Bounding H² instead of H: six Majorana fermions with seven couplings

The γᵢ are Hermitian, with γᵢγⱼ + γⱼγᵢ = 2δᵢⱼ, and act on 8 states, of both fermion parities. A string is a Hermitian product such as iγ₁γ₂, and squares to 1. Enclose the lowest eigenvalue E₀ of
  (a) H = iγ₁γ₄ + iγ₁γ₆ + 2iγ₂γ₆ + 2γ₁γ₂γ₃γ₄ − γ₁γ₃γ₄γ₆ − 3γ₁γ₄γ₅γ₆ + 2γ₂γ₃γ₄γ₅
  (b) H = −iγ₁γ₄ + iγ₁γ₆ − iγ₂γ₆ + γ₁γ₂γ₃γ₄ − γ₁γ₃γ₄γ₆ + γ₁γ₄γ₅γ₆ + γ₂γ₃γ₄γ₅

Bounds are rounded outwards (lower ones down, upper ones up). Percentages come from the rounded numbers as printed.

(a) A sum Σ aP of mutually anticommuting strings squares to Σ a², so it is at least −√(Σ a²). Splitting the terms into such groups,
  iγ₁γ₄ + iγ₁γ₆ ≥ −√(1 + 1) = −√2
  2γ₁γ₂γ₃γ₄ + 2γ₂γ₃γ₄γ₅ ≥ −√(4 + 4) = −2√2
  2iγ₂γ₆ − γ₁γ₃γ₄γ₆ − 3γ₁γ₄γ₅γ₆ ≥ −√(4 + 1 + 9) = −√14
and E₀ ≥ −3√2 − √14 ≥ −7.9843.

In H², only commuting pairs leave cross terms:
  2(iγ₁γ₄)(2iγ₂γ₆) = 4γ₁γ₂γ₄γ₆
  2(iγ₁γ₄)(2γ₁γ₂γ₃γ₄) = −4iγ₂γ₃
  2(iγ₁γ₄)(−γ₁γ₃γ₄γ₆) = −2iγ₃γ₆
  2(iγ₁γ₄)(−3γ₁γ₄γ₅γ₆) = 6iγ₅γ₆
  2(iγ₁γ₆)(−γ₁γ₃γ₄γ₆) = 2iγ₃γ₄
  2(iγ₁γ₆)(−3γ₁γ₄γ₅γ₆) = 6iγ₄γ₅
  2(iγ₁γ₆)(2γ₂γ₃γ₄γ₅) = 4iγ₁γ₂γ₃γ₄γ₅γ₆
  2(2γ₁γ₂γ₃γ₄)(−3γ₁γ₄γ₅γ₆) = 12γ₂γ₃γ₅γ₆
  2(−γ₁γ₃γ₄γ₆)(2γ₂γ₃γ₄γ₅) = 4γ₁γ₂γ₅γ₆
  2(−3γ₁γ₄γ₅γ₆)(2γ₂γ₃γ₄γ₅) = 12γ₁γ₂γ₃γ₆
So H² = 24 + 4γ₁γ₂γ₄γ₆ − 4iγ₂γ₃ − 2iγ₃γ₆ + 6iγ₅γ₆ + 2iγ₃γ₄ + 6iγ₄γ₅ + 4iγ₁γ₂γ₃γ₄γ₅γ₆ + 12γ₂γ₃γ₅γ₆ + 4γ₁γ₂γ₅γ₆ + 12γ₁γ₂γ₃γ₆.

Grouping again,
  −4iγ₂γ₃ + 2iγ₃γ₄ − 2iγ₃γ₆ ≤ √(16 + 4 + 4) = 2√6
  6iγ₄γ₅ + 4γ₁γ₂γ₄γ₆ + 6iγ₅γ₆ ≤ √(36 + 16 + 36) = 2√22
  12γ₁γ₂γ₃γ₆ + 4γ₁γ₂γ₅γ₆ + 12γ₂γ₃γ₅γ₆ ≤ √(144 + 16 + 144) = 4√19
  4iγ₁γ₂γ₃γ₄γ₅γ₆ ≤ 4
Thus H² ≤ 28 + 2√6 + 4√19 + 2√22 and E₀ ≥ −7.7276.

For an upper bound, start from the state with iγ₂γ₃ = iγ₁γ₄ = −1, iγ₅γ₆ = 1. With c = cos θ and s = sin θ, U = exp(iθG/2) has U†PU = cP + i·sPG if P anticommutes with G. Apply U in turn for
  G = γ₁γ₃γ₄γ₆, c₁ = 12/13, s₁ = −5/13
  G = iγ₁γ₅, c₂ = 24/25, s₂ = −7/25
  G = iγ₃γ₅, c₃ = 40/41, s₃ = 9/41
Only products of the fixed strings have nonzero means in the starting state, so ⟨iγ₁γ₄⟩ = −c₂ = −24/25, ⟨iγ₁γ₆⟩ = −c₁s₂ = 84/325, ⟨iγ₂γ₆⟩ = s₁ = −5/13, ⟨γ₁γ₂γ₃γ₄⟩ = −c₁c₂c₃ = −2304/2665, ⟨γ₁γ₃γ₄γ₆⟩ = c₁s₃ = 108/533, ⟨γ₁γ₄γ₅γ₆⟩ = c₁c₃ = 480/533, ⟨γ₂γ₃γ₄γ₅⟩ = c₁s₂ = −84/325. This gives ⟨H⟩ = −24/25 + 84/325 + 2·(−5/13) + 2·(−2304/2665) − 108/533 − 3·(480/533) + 2·(−84/325) ≤ −6.6210.

Hence −7.7276 ≤ E₀ ≤ −6.6210, a gap of 17% of the trial energy's depth below the spectrum's mean (at 0). Numerically (uncertified) E₀ ≈ −6.6366, so the lower bound has 99% of the slack.

(b) Grouping the terms,
  −iγ₁γ₄ + γ₂γ₃γ₄γ₅ ≥ −√(1 + 1) = −√2
  γ₁γ₂γ₃γ₄ + iγ₁γ₆ ≥ −√(1 + 1) = −√2
  −iγ₂γ₆ − γ₁γ₃γ₄γ₆ + γ₁γ₄γ₅γ₆ ≥ −√(1 + 1 + 1) = −√3
and E₀ ≥ −2√2 − √3 ≥ −4.5605.

The cross terms are
  2(−iγ₁γ₄)(−iγ₂γ₆) = 2γ₁γ₂γ₄γ₆
  2(−iγ₁γ₄)(γ₁γ₂γ₃γ₄) = 2iγ₂γ₃
  2(−iγ₁γ₄)(−γ₁γ₃γ₄γ₆) = 2iγ₃γ₆
  2(−iγ₁γ₄)(γ₁γ₄γ₅γ₆) = 2iγ₅γ₆
  2(iγ₁γ₆)(−γ₁γ₃γ₄γ₆) = 2iγ₃γ₄
  2(iγ₁γ₆)(γ₁γ₄γ₅γ₆) = −2iγ₄γ₅
  2(iγ₁γ₆)(γ₂γ₃γ₄γ₅) = 2iγ₁γ₂γ₃γ₄γ₅γ₆
  2(γ₁γ₂γ₃γ₄)(γ₁γ₄γ₅γ₆) = −2γ₂γ₃γ₅γ₆
  2(−γ₁γ₃γ₄γ₆)(γ₂γ₃γ₄γ₅) = 2γ₁γ₂γ₅γ₆
  2(γ₁γ₄γ₅γ₆)(γ₂γ₃γ₄γ₅) = −2γ₁γ₂γ₃γ₆
So H² = 7 + 2γ₁γ₂γ₄γ₆ + 2iγ₂γ₃ + 2iγ₃γ₆ + 2iγ₅γ₆ + 2iγ₃γ₄ − 2iγ₄γ₅ + 2iγ₁γ₂γ₃γ₄γ₅γ₆ − 2γ₂γ₃γ₅γ₆ + 2γ₁γ₂γ₅γ₆ − 2γ₁γ₂γ₃γ₆.

Grouping again,
  2iγ₂γ₃ + 2iγ₃γ₄ + 2iγ₃γ₆ + 2γ₁γ₂γ₄γ₆ ≤ √(4 + 4 + 4 + 4) = 4
  −2iγ₄γ₅ + 2iγ₅γ₆ ≤ √(4 + 4) = 2√2
  −2γ₁γ₂γ₃γ₆ + 2γ₁γ₂γ₅γ₆ − 2γ₂γ₃γ₅γ₆ ≤ √(4 + 4 + 4) = 2√3
  2iγ₁γ₂γ₃γ₄γ₅γ₆ ≤ 2
Thus H² ≤ 13 + 2√2 + 2√3 and E₀ ≥ −4.3924.

For an upper bound, start from the state with iγ₃γ₄ = iγ₂γ₅ = 1, iγ₁γ₆ = −1. Apply U in turn for
  G = iγ₃γ₅, c₁ = 21/29, s₁ = 20/29
  G = iγ₁γ₂, c₂ = 24/25, s₂ = −7/25
  G = iγ₂γ₆, c₃ = 40/41, s₃ = 9/41
Then ⟨iγ₁γ₄⟩ = 0, ⟨iγ₁γ₆⟩ = ⟨γ₂γ₃γ₄γ₅⟩ = −c₂c₃ = −192/205, ⟨iγ₂γ₆⟩ = −s₂ = 7/25, ⟨γ₁γ₂γ₃γ₄⟩ = −c₁c₂s₃ = −4536/29725, ⟨γ₁γ₃γ₄γ₆⟩ = c₁c₂c₃ = 4032/5945, ⟨γ₁γ₄γ₅γ₆⟩ = −s₁c₂c₃ = −768/1189. This gives ⟨H⟩ = −192/205 − 7/25 − 4536/29725 − 4032/5945 − 768/1189 − 192/205 ≤ −3.6299.

Hence −4.3924 ≤ E₀ ≤ −3.6299, a gap of 21% of the trial energy's depth below the spectrum's mean (at 0). Numerically E₀ ≈ −3.7052, so the lower bound has 90% of the slack.